The spectral gap from a supersymmetric partner

(a) On the line let W = (3/2) tanh³x + (3/4) tanh²x + 3 tanh x and H₋ = −d²/dx² + W² − W′. Its gap Δ is the slowest relaxation rate of the diffusion dX = −2W(X)dt + √2·dB. Bound Δ.
(b) As in (a), with W = 3 tanh³x + (3/4) tanh²x + 3 tanh x.

Bounds are rounded outwards (lower ones down, upper ones up). Percentages come from the rounded numbers as printed.

(a) With Q = d/dx + W, H₋ = Q†Q annihilates the normalizable exp(−∫W). QQ† has the same spectrum without that zero, so Δ is the lowest level of H = QQ† = −d²/dx² + V, with V = W² + W′. Put t = tanh x ∈ (−1, 1), so that t′ = 1 − t² and V = 9t⁶/4 + 9t⁵/4 + 81t⁴/16 + 3t³ + 21t²/2 + 3t/2 + 3, which tends to 225/16 on the left and 441/16 on the right.

The Bakry–Émery bound Δ ≥ inf 2W′ says nothing, as 2W′ = −9t⁴ − 3t³ + 3t² + 3t + 6 gets down to 0.

For real w(x), integrating ‖ψ′ + wψ‖² by parts gives H = A†A + U, with A = d/dx + w and U = V + w′ − w². As A†A ≥ 0, Δ ≥ inf U, and a number lies under U if the difference can be written with no negative term.

With w = at, U = 9t⁶/4 + 9t⁵/4 + 81t⁴/16 + 3t³ + (−a² − a + 21/2)t² + 3t/2 + a + 3, and inf U is largest near a = 2.43. For w = 5t/2,
  w′ = 5/2 − 5t²/2 and w² = 25t²/4
  U = 9t⁶/4 + 9t⁵/4 + 81t⁴/16 + 3t³ + 7t²/4 + 3t/2 + 11/2
  U − 61/12 = (t + 1/2)²[(9/2)(t − 1/6)² + 9t⁴/4] + 2(t + 7/16)² + 1/384 ≥ 0
so Δ ≥ 61/12 > 5.083.

With w = bt + a, U = 9t⁶/4 + 9t⁵/4 + 81t⁴/16 + 3t³ + (−b² − b + 21/2)t² + (3/2 − 2ab)t − a² + b + 3, and inf U is largest near a = 0.328 and b = 2.88. For w = 35t/12 + 1/3,
  w′ = 35/12 − 35t²/12 and w² = 1225t²/144 + 35t/18 + 1/9
  U = 9t⁶/4 + 9t⁵/4 + 81t⁴/16 + 3t³ − 133t²/144 − 4t/9 + 209/36
  U − 567/100 = (9/4)t⁴(t + 1/2)² + (9/2)(t² + t/3 − 1/6)² + (11/144)(t + 4/11)² + 1/2200 ≥ 0
so Δ ≥ 567/100 = 5.67.

No orthogonality is needed for an upper bound on the partner. Take ψ = φ = e^(−x/2) (sech x)^(13/4), so that ψ′/φ = −13t/4 − 1/2. Averaging over the normalized φ², (n + 13/2)⟨tⁿ⁺¹⟩ = n⟨tⁿ⁻¹⟩ − ⟨tⁿ⟩, so ⟨t⟩ = −2/13, ⟨t²⟩ = 2/13, ⟨t³⟩ = −12/221, ⟨t⁴⟩ = 12/221, ⟨t⁵⟩ = −40/1547 and ⟨t⁶⟩ = 40/1547. Then
  kinetic = ⟨169t²/16 + 13t/4 + 1/4⟩ = 13/8 − 1/2 + 1/4 = 11/8
  potential = ⟨9t⁶/4 + 9t⁵/4 + 81t⁴/16 + 3t³ + 21t²/2 + 3t/2 + 3⟩ = 90/1547 − 90/1547 + 243/884 − 36/221 + 21/13 − 3/13 + 3 = 3975/884
and Δ ≤ 11/8 + 3975/884 = 10381/1768 < 5.872.

So 5.670 ≤ Δ ≤ 5.872, a gap of 3.4% of Δ itself. Numerically (uncertified) Δ ≈ 5.8633. On the same scale the lower bounds 5.083 and 5.670 miss it by 13% and 3.3%, and the upper by 0.15%.

(b) Put t = tanh x ∈ (−1, 1), so that t′ = 1 − t² and V = 9t⁶ + 9t⁵/2 + 153t⁴/16 + 3t³ + 15t² + 3t/2 + 3, which tends to 441/16 on the left and 729/16 on the right.

The Bakry–Émery bound Δ ≥ inf 2W′ says nothing, as 2W′ = −18t⁴ − 3t³ + 12t² + 3t + 6 gets down to 0.

With w = at, U = 9t⁶ + 9t⁵/2 + 153t⁴/16 + 3t³ + (−a² − a + 15)t² + 3t/2 + a + 3, and inf U is largest near a = 3.25. For w = 3t,
  w′ = 3 − 3t² and w² = 9t²
  U = 9t⁶ + 9t⁵/2 + 153t⁴/16 + 3t³ + 3t² + 3t/2 + 6
  U − 29/5 = (t + 1/4)²[(3/17)(t − 17/4)² + 9t⁴ + 150t²/17] + 1/1280 ≥ 0
so Δ ≥ 29/5 = 5.8.

With w = bt + a, U = 9t⁶ + 9t⁵/2 + 153t⁴/16 + 3t³ + (−b² − b + 15)t² + (3/2 − 2ab)t − a² + b + 3, and inf U is largest near a = 0.258 and b = 3.66. For w = 29t/8 + 1/4,
  w′ = 29/8 − 29t²/8 and w² = 841t²/64 + 29t/16 + 1/16
  U = 9t⁶ + 9t⁵/2 + 153t⁴/16 + 3t³ − 113t²/64 − 5t/16 + 105/16
  U − 77/12 = 9t⁴(t + 1/4)² + 9(t² + t/6 − 1/8)² + (15/64)(t + 2/15)² + 1/960 ≥ 0
so Δ ≥ 77/12 > 6.416.

Take ψ = φ = e^(−x/3) sech⁴x, so that ψ′/φ = −4t − 1/3. Averaging over the normalized φ², (n + 8)⟨tⁿ⁺¹⟩ = n⟨tⁿ⁻¹⟩ − (2/3)⟨tⁿ⟩, so ⟨t⟩ = −1/12, ⟨t²⟩ = 19/162, ⟨t³⟩ = −119/4860, ⟨t⁴⟩ = 122/3645, ⟨t⁵⟩ = −263/26244 and ⟨t⁶⟩ = 527/39366. Then
  kinetic = ⟨16t² + 8t/3 + 1/9⟩ = 152/81 − 2/9 + 1/9 = 143/81
  potential = ⟨9t⁶ + 9t⁵/2 + 153t⁴/16 + 3t³ + 15t² + 3t/2 + 3⟩ = 527/4374 − 263/5832 + 1037/3240 − 119/1620 + 95/54 − 1/8 + 3 = 433573/87480
and Δ ≤ 143/81 + 433573/87480 < 6.722.

So 6.416 ≤ Δ ≤ 6.722, a gap of 4.6% of Δ itself. Numerically (uncertified) Δ ≈ 6.7123. On the same scale the lower bounds 5.800 and 6.416 miss it by 14% and 4.4%, and the upper by 0.14%.